Handy–Bessis bounds for a symmetric top in the potential 20 cos θ + 6 cos⁴θ, with M = 3 and K = 2

A symmetric top, whose axis is at an angle θ to a field, has H = J² + V with V = 20 cos θ + 6 cos⁴θ. Energies are in units of the rotational constant B, and leave out the constant (A − B)K². The angular momentum is M = 3 about the field and K = 2 about the axis, and J is not truncated. Bound the lowest level of this sector, E₀.

Bounds, including derived ones, are rounded outwards (lower ones down, upper ones up). Widths and widening factors come from the printed numbers.

Let z = cos θ, with a prime for d/dz. The lowest state has no node, so μₜ = ∫zᵗ Gψ dz, with G = (1 − z)^(1/2) (1 + z)^(5/2), are the moments of a positive measure. For a test function Gh, (H − E)Gh = GR with
  R = (z² − 1)h″ + (8z − 4)h′ + (6z⁴ + 20z + 12 − E)h.
At E = E₀, ∫GRψ dz = 0. Taking h = zᵗ gives
  6μₜ₊₄ + 20μₜ₊₁ + [(t + 3)(t + 4) − E]μₜ − 4tμₜ₋₁ − t(t − 1)μₜ₋₂ = 0
With μ₀ = 1, in terms of E, μ₁, μ₂ and μ₃,
  μ₄ = (−12 + E − 20μ₁)/6
  μ₅ = (4 − 20μ₁ + Eμ₁ − 20μ₂)/6
  μ₆ = (2 + 8μ₁ − 30μ₂ + Eμ₂ − 20μ₃)/6
  μ₇ = (120 − 10E + 218μ₁ + 36μ₂ − 126μ₃ + 3Eμ₃)/18

Their Hankel matrix must be positive, also when weighted by 1 − z². For instance,
  μ₂μ₄ − μ₃² = (−12μ₂ + Eμ₂ − 20μ₁μ₂ − 6μ₃²)/6 ≥ 0
  μ₄μ₆ − μ₅² = (−40 + 2E + 24μ₁ + 520μ₂ − 42Eμ₂ + E²μ₂ + 240μ₃ − 20Eμ₃ − 560μ₁² + 40Eμ₁² − E²μ₁² − 200μ₁μ₂ + 20Eμ₁μ₂ + 400μ₁μ₃ − 400μ₂²)/36 ≥ 0
Where that fails, some h has R > 0, which the integral above forbids at E₀. At E = 16.5,
  h = z⁴ − 3.2z³ + 5.1z² − 4.67z + 1.88
  h′ = 4z³ − 9.6z² + 10.2z − 4.67
  h″ = 12z² − 19.2z + 10.2
  R = 6z⁸ − 19.2z⁷ + 30.6z⁶ − 8.02z⁵ − 13.22z⁴ + 4.4z³ + 1.85z² − 0.345z + 0.02
R is positive for −1 < z < 1, with minimum 0.0059 at z ≈ 0.0785. As h > 0 too, the local energy E + R/h exceeds E, and E₀ > 16.5 (Barta).
At E = 20,
  h = −z² + 2z − 0.9
  h′ = −2z + 2
  h″ = −2
  R = −6z⁶ + 12z⁵ − 5.4z⁴ − 20z³ + 30z² − 10z + 1.2
R is positive for −1 < z < 1, with minimum 0.23 at z ≈ 0.214. Here h changes sign at z ≈ 0.684. Kept only where h < 0, so that hR < 0, the test function is a trial state of energy below E, so E₀ < 20.
At E = 16.63,
  h = z⁶ − z⁵ − 1.8z⁴ + 6.3z³ − 10z² + 9.23z − 3.684
  h′ = 6z⁵ − 5z⁴ − 7.2z³ + 18.9z² − 20z + 9.23
  h″ = 30z⁴ − 20z³ − 21.6z² + 37.8z − 20
  R = 6z¹⁰ − 6z⁹ − 10.8z⁸ + 57.8z⁷ − 6.63z⁶ − 59.99z⁵ + 23.03z⁴ + 8.631z³ − 3.1z² − 0.3749z + 0.13692
R is positive for −1 < z < 1, with minimum 0.017 at z ≈ 0.248. Here h changes sign at z ≈ 0.975, so E₀ < 16.63.
The table has the best bounds found as more moments are used, each with an exactly checked h. Diagonalization guides the search for E. The interval's width is relative to the first excitation energy in this sector, E₁ − E₀ ≈ 9.35.

moments up to | matrix size | E₀ | width | seconds
z⁴ | 3 | [−2.2, 38.2] | 4.3 | 0.02
z⁶ | 4 | [12.5, 19.1] | 0.71 | 0.02
z⁸ | 5 | [16.519, 16.94] | 0.045 | 0.03
z¹⁰ | 6 | [16.549, 16.612] | 0.0067 | 0.03
z¹² | 7 | [16.56734, 16.56804] | 7.5×10⁻⁵ | 0.05
z¹⁴ | 8 | [16.56766, 16.56783] | 1.8×10⁻⁵ | 0.05
z¹⁶ | 9 | [16.5677674, 16.5677690] | 1.7×10⁻⁷ | 0.05

With moments up to z⁸: leaving out the matrix weighted by 1 − z² widens the interval to [16.518, 17.8], by a factor of 3.0.

Perturbation theory about the free top multiplies its lowest state by 1 + h₁ + h₂ + …, with
  h₁ = (−889z − 46z² − 24z³ − 45z⁴)/330
  h₂ = (−4249507829z + 74629778944z² + 8448645156z³ + 3653420400z⁴ + 7479458910z⁵ + 412404300z⁶ + 152895600z⁷ + 156080925z⁸)/22891869000
Its partial sums, of the terms as rounded, compare with the best bounds on E₀ as follows.

order | energy term | sum | (sum − nearer bound)/(E₁ − E₀)
0 and 1 | 1268/55 ≈ 23.055 | 23.055 | 0.69
2 | ≈ −5.778 | 17.277 | 0.076
3 | ≈ −2.191 | 15.086 | −0.16
4 | ≈ 0.373 | 15.459 | −0.12
5 | ≈ 1.453 | 16.912 | 0.037
6 | ≈ 0.832 | 17.744 | 0.13

Let E* be the lowest level for M = 4. With test functions (1 − z) (1 + z)³ h,
  R = (z² − 1)h″ + (10z − 4)h′ + (6z⁴ + 20z + 20 − E)h
  6μₜ₊₄ + 20μₜ₊₁ + [(t + 4)(t + 5) − E]μₜ − 4tμₜ₋₁ − t(t − 1)μₜ₋₂ = 0
  μ₄ = (−20 + E − 20μ₁)/6
  μ₅ = (4 − 30μ₁ + Eμ₁ − 20μ₂)/6
  μ₆ = (2 + 8μ₁ − 42μ₂ + Eμ₂ − 20μ₃)/6
At E = 24.47,
  h = z⁴ − 3.6z³ + 6.7z² − 7.43z + 3.647
  h′ = 4z³ − 10.8z² + 13.4z − 7.43
  h″ = 12z² − 21.6z + 13.4
  R = 6z⁸ − 21.6z⁷ + 40.2z⁶ − 24.58z⁵ − 2.588z⁴ + 4.492z³ + 0.051z² − 0.1479z + 0.01791
R is positive for −1 < z < 1, with minimum 0.0075 at z ≈ 0.111. Also h > 0, so E* > 24.47.
At E = 24.8,
  h = z⁴ + 200z³ − 560z² + 700z − 353
  h′ = 4z³ + 600z² − 1120z + 700
  h″ = 12z² + 1200z − 1120
  R = 6z⁸ + 1200z⁷ − 3360z⁶ + 4220z⁵ + 1929.2z⁴ − 4976z³ + 1956z² − 140z + 14.4
R is positive for −1 < z < 1, with minimum 12 at z ≈ 0.0425. Here h < 0, so the local energy E + R/h is below E, and E* < 24.8.
Moments up to z¹⁶ put E* in [24.49504204, 24.49504234], and E* − E₀ in [7.92727304, 7.92727494].